Classical Heisenberg spins on the ruby lattice, with J₁, J₂ and J₅

The infinite ruby lattice has sites (−1,−1), (2,−1), (1,1), (3,1), (−1,2), (1,3), repeated with periods (5,0) and (0,5), with metric R² = x² + xy + y². Each site has a classical unit vector S in three dimensions, and H = Σ J Sᵢ·Sⱼ, counting each pair once, with couplings labelled by symmetry class.

class | R² | example | pairs per site
1 | 3 | (2,−1) to (1,1) | 1
2 | 4 | (1,1) to (3,1) | 1
5 | 12 | (−1,−1) to (1,1) | 1/2

Bound the ground-state energy per site, E₀, for (J₁, J₂, J₅) = (−4, −1, 1), (−5, 1, 4), (12, 5, −7) and (−10, 3, 5).

The Luttinger–Tisza method relaxes |S| = 1 on every site to ⟨|S|²⟩ = 1 on average. The energy is then a quadratic form in Fourier modes, so E₀ ≥ min λ(k), where λ is the lowest eigenvalue of Λ = ½ Σ J e^(ik·r), summed over the separations r from one sublattice to another. Here k·r = ux + vy, and the sublattices are those of (1,1), (1,3), (3,1), (2,−1), (−1,2) and (−1,−1). The nonzero upper entries are
Λ₁₂ = Λ₅₆ = (1/2)J₂ e^(2iv)
Λ₁₃ = Λ₄₆ = (1/2)J₂ e^(2iu)
Λ₁₄ = Λ₃₆ = (1/2)J₁ e^(i(u−2v))
Λ₁₅ = Λ₂₆ = (1/2)J₁ e^(i(−2u+v))
Λ₁₆ = (1/2)J₅ e^(i(−2u−2v))
Λ₂₃ = Λ₄₅ = (1/2)J₂ e^(i(2u−2v))
Λ₂₄ = Λ₃₅ = (1/2)J₁ e^(i(u+v))
Λ₂₅ = (1/2)J₅ e^(i(−2u+4v))
Λ₃₄ = (1/2)J₅ e^(i(4u−2v))

Symmetric points of the zone, with some exact eigenvalues, are:
k₁ = (0°, 0°): (J₁ − J₂ − J₅)/2 (×2), (2J₂ − 2J₁ − J₅)/2, (J₅ − J₁ − J₂)/2 (×2), (2J₁ + 2J₂ + J₅)/2
k₂ = (36°, 0°): (J₁ − J₂ − J₅)/2, (J₅ − J₁ − J₂)/2, and four more
k₃ = (−24°, 24°): (−2J₁ − J₂ − J₅)/2, (2J₁ − J₂ + J₅)/2, and four more

For (−4, −1, 1), in terms of each class's mean C = ⟨Sᵢ·Sⱼ⟩, the energy per site is E = −4C₁ − C₂ + (1/2)C₅ ≥ −11/2. A squared sum of the spins a, b, c, … of a cluster is never negative, and averaging it over the cluster's symmetry images constrains these means. Brackets give the classes of its pairs.
On the 4-site cluster a (1,−2), b (2,−1), c (−2,1), d (1,1) [ab, bd in class 1; ac, ad, cd in a further class 4, with R² = 9; bc in 5], ⟨|3b + c − 2a − 2d|²⟩ = 18 − 24C₁ + 6C₅, so L₁ = 3 − 4C₁ + C₅ ≥ 0. So E + 9/2 = (1/2)L₁ + 2(1 − C₁) + (1 − C₂) ≥ 0.
In floating point, λ = −9/2, −3.3642, −3 at the symmetric points. The least found is −9/2, at k₁.
Collinear spins at azimuth k·r + φ on the site at r (one φ for each sublattice), with k = (0°, 0°), φ = (0°, 0°, 0°, 0°, 0°, 0°), all at polar angle 90° (as whenever none is given), have C = (1, 1, 1) and E = −9/2. So E₀ = −9/2. Relative to the size of the upper bound, the gaps were 22% (bonds) and 0 (squares).

For (−5, 1, 4), E = −5C₁ + C₂ + 2C₅ ≥ −8.
On the equilateral triangle a (1,1), b (3,1), c (1,3) [all pairs in class 2], ⟨|a + b + c|²⟩ = 3 + 6C₂, so L₂ = 1 + 2C₂ ≥ 0. So E + 5 = (5/4)L₁ + (1/2)L₂ + (3/4)(1 + C₅) ≥ 0.
Here λ = −5, −5, −4.3121 at the symmetric points. The least found is −5, at k₁ and k₂.
Coplanar spins with k = (0°, 0°), φ = (0°, −120°, 120°, −60°, 60°, 180°) have C = (1/2, −1/2, −1) and E = −5. So E₀ = −5. The gaps were 60% (bonds) and 0 (squares). The lower bound used only ⟨|S|²⟩ = 1, so it holds for every mode. The uniform mode has eigenvalue −2, so at magnetization M, E ≥ −5 + 3M², and a field h ≥ 6, which adds −hM, saturates the spins.

For (12, 5, −7), E = 12C₁ + 5C₂ − (7/2)C₅ ≥ −41/2.
On the sites of L₁, ⟨|2a + 3b − c + 2d|²⟩ = 18 + 24C₁ − 6C₅, so L₃ = 3 + 4C₁ − C₅ ≥ 0. So E + 12 = (5/2)L₂ + 3L₃ + (1/2)(1 − C₅) ≥ 0.
Here λ = −12, −12, −11 at the symmetric points. The least found is −12, at k₁ and k₂.
Coplanar spins with k = (0°, 0°), φ = (0°, −120°, 120°, 120°, −120°, 0°) have C = (−1/2, −1/2, 1) and E = −12. So E₀ = −12. The gaps were 71% (bonds) and 0 (squares).

For (−10, 3, 5), E = −10C₁ + 3C₂ + (5/2)C₅ ≥ −31/2. Better, E + 9 = (5/2)L₁ + (3/2)L₂ ≥ 0.
Here λ = −9, −9, −9 at the symmetric points. The least found is −9, at every k sampled.
Coplanar spins with k = (0°, 0°), φ = (0°, −120°, 120°, −60°, 60°, 180°) have C = (1/2, −1/2, −1) and E = −9. So E₀ = −9. The gaps were 72% (bonds) and 0 (squares).